Free energy of a mixed-spin Heisenberg cluster on a ring of 5

Quantum spins a, c, e of size 2 and b, d of size 3/2 have H = ΣJ S·S′ = a·b + b·c + c·d + d·e − 2 a·e. With ħ and Boltzmann's constant 1, bound F = −T ln Z at T = 8.

Bounds are rounded outwards (lower ones down, upper ones up), and the gaps between them come from the printed numbers.

There are 5³ × 4² = 2000 states. With X = S(S + 1) = 6 and 15/4, the means mₙ of Hⁿ over them are m₁ = 0, m₂ = ΣJ²XX′/3 = (4×(15/4)×6 + 4×6²)/3 = 78 and, with no triangles, m₃ = −ΣJ³XX′/6 = −(4×(15/4)×6 − 8×6²)/6 = 33. Exact integer traces give the next ones as 289359/20, 47121/8, 301184007/80, −261552627/160.

Adding angular momenta, b·(a + c) ≥ −15/2, −2 a·e ≥ −8 and d·(c + e) ≥ −15/2, so H ≥ −23. Likewise b·(a + c) ≤ 6, −2 a·e ≤ 12 and d·(c + e) ≤ 6, so H ≤ 24.

Z/2000 is the mean over the spectrum of φ(x) = exp(−(1/8)x), whose derivatives alternate in sign. A Gauss, Radau or Lobatto rule replaces the spectrum by a few weighted nodes with the same first K moments. It fixes none, one or both of those two ends as nodes, and the others are the roots of an orthogonal polynomial. By Hermite's remainder it overestimates Z if it has a node at −23, and otherwise underestimates it.
K = 2: Radau gives (78/607) φ(−23) + (529/607) φ(78/23) ≈ 2.278 + 0.570, so F ≥ −69.181.
   Radau gives (96/109) φ(−13/4) + (13/109) φ(24) ≈ 1.32214 + 0.00594, so F ≤ −63.077.
K = 3: Lobatto gives 0.073958 φ(−23) + 0.85856 φ(15/158) + 0.06748 φ(24) ≈ 1.3109 + 0.8484 + 0.0034, so F ≥ −66.979.
   Gauss, from the roots of 26x² − 11x − 2028, gives 0.51197 φ(−8.6228) + 0.4880 φ(9.046) ≈ 1.5043 + 0.1575, so F ≤ −64.870.
K = 4: Radau, from the roots of 239580x² − 1384759x − 14334846, gives 0.03017 φ(−23) + 0.61261 φ(−5.3675) + 0.35722 φ(11.147) ≈ 0.5348 + 1.1983 + 0.0887, so F ≥ −65.606.
   Radau, from the roots of 42280x² + 205312x − 2572441, gives 0.38175 φ(−10.597) + 0.5911 φ(5.741) + 0.02716 φ(24) ≈ 1.4357 + 0.2884 + 0.0014, so F ≤ −65.171.
K = 5: Lobatto, from the roots of x² − 0.841347x − 60.3021, gives 0.01994 φ(−23) + 0.5034 φ(−7.356) + 0.4606 φ(8.198) + 0.01608 φ(24) ≈ 0.353 + 1.263 + 0.165 + 0.001, so F ≥ −65.430.
   Gauss, from the roots of x³ + 0.335118x² − 185.628x − 59.1392, gives 0.20303 φ(−13.633) + 0.58012 φ(−0.31858) + 0.21685 φ(13.616) ≈ 1.1160 + 0.6037 + 0.0395, so F ≤ −65.326.
K = 6: Radau, from the roots of x³ − 7.301x² − 141.5x + 397.7, gives 0.01121 φ(−23) + 0.326414 φ(−10.2627) + 0.5095 φ(2.588) + 0.1529 φ(14.98) ≈ 0.1987 + 1.1773 + 0.3687 + 0.0235, so F ≥ −65.367.
   Radau, from the roots of x³ + 6.95412x² − 153.486x − 461.859, gives 0.138990 φ(−15.0951) + 0.54081 φ(−2.7972) + 0.31190 φ(10.938) + 0.008299 φ(24) ≈ 0.91717 + 0.76718 + 0.07947 + 0.00041, so F ≤ −65.348.

Twenty traces took 1 s. Gaps are relative to −T ln 2000 − F, which is 4.55 at the last row's midpoint.
K | F ≥ | F ≤ | gap
6 | −65.367 | −65.348 | 0.42%
7 | −65.3605 | −65.3572 | 0.073%
8 | −65.35860 | −65.35813 | 0.010%
9 | −65.358435 | −65.358369 | 0.0015%
10 | −65.3583966 | −65.3583887 | 0.00017%
11 | −65.35839400 | −65.35839310 | 2.0×10⁻⁵%
For the lower bound at K = 6, the bond-by-bond floor −26 gives −65.372, and the floor −22.39 from a certified diagonalization gives −65.367.

The susceptibility has χT = tr M²e^(−H/T)/Z, with M = ΣSᶻ. The same rules bound that trace, on the spectrum weighted by M², and it is divided by the opposite bound on Z. The mean of M² over all states is ΣX/3 = 17/2, that of M²H is (2/9)ΣJXX′ = 4, and higher powers of H give 1219/2, 28727/20, 4329933/40, 32666331/80. With K = 12:
T | F ≥ | F ≤ | χT ≥ | χT ≤
32 | −244.438 | −244.437 | 8.348 | 8.349
16 | −123.996 | −123.995 | 8.143 | 8.144
8 | −65.359 | −65.358 | 7.607 | 7.608
4 | −38.500 | −38.499 | 6.411 | 6.412
2 | −27.95 | −27.91 | 4.84 | 5.01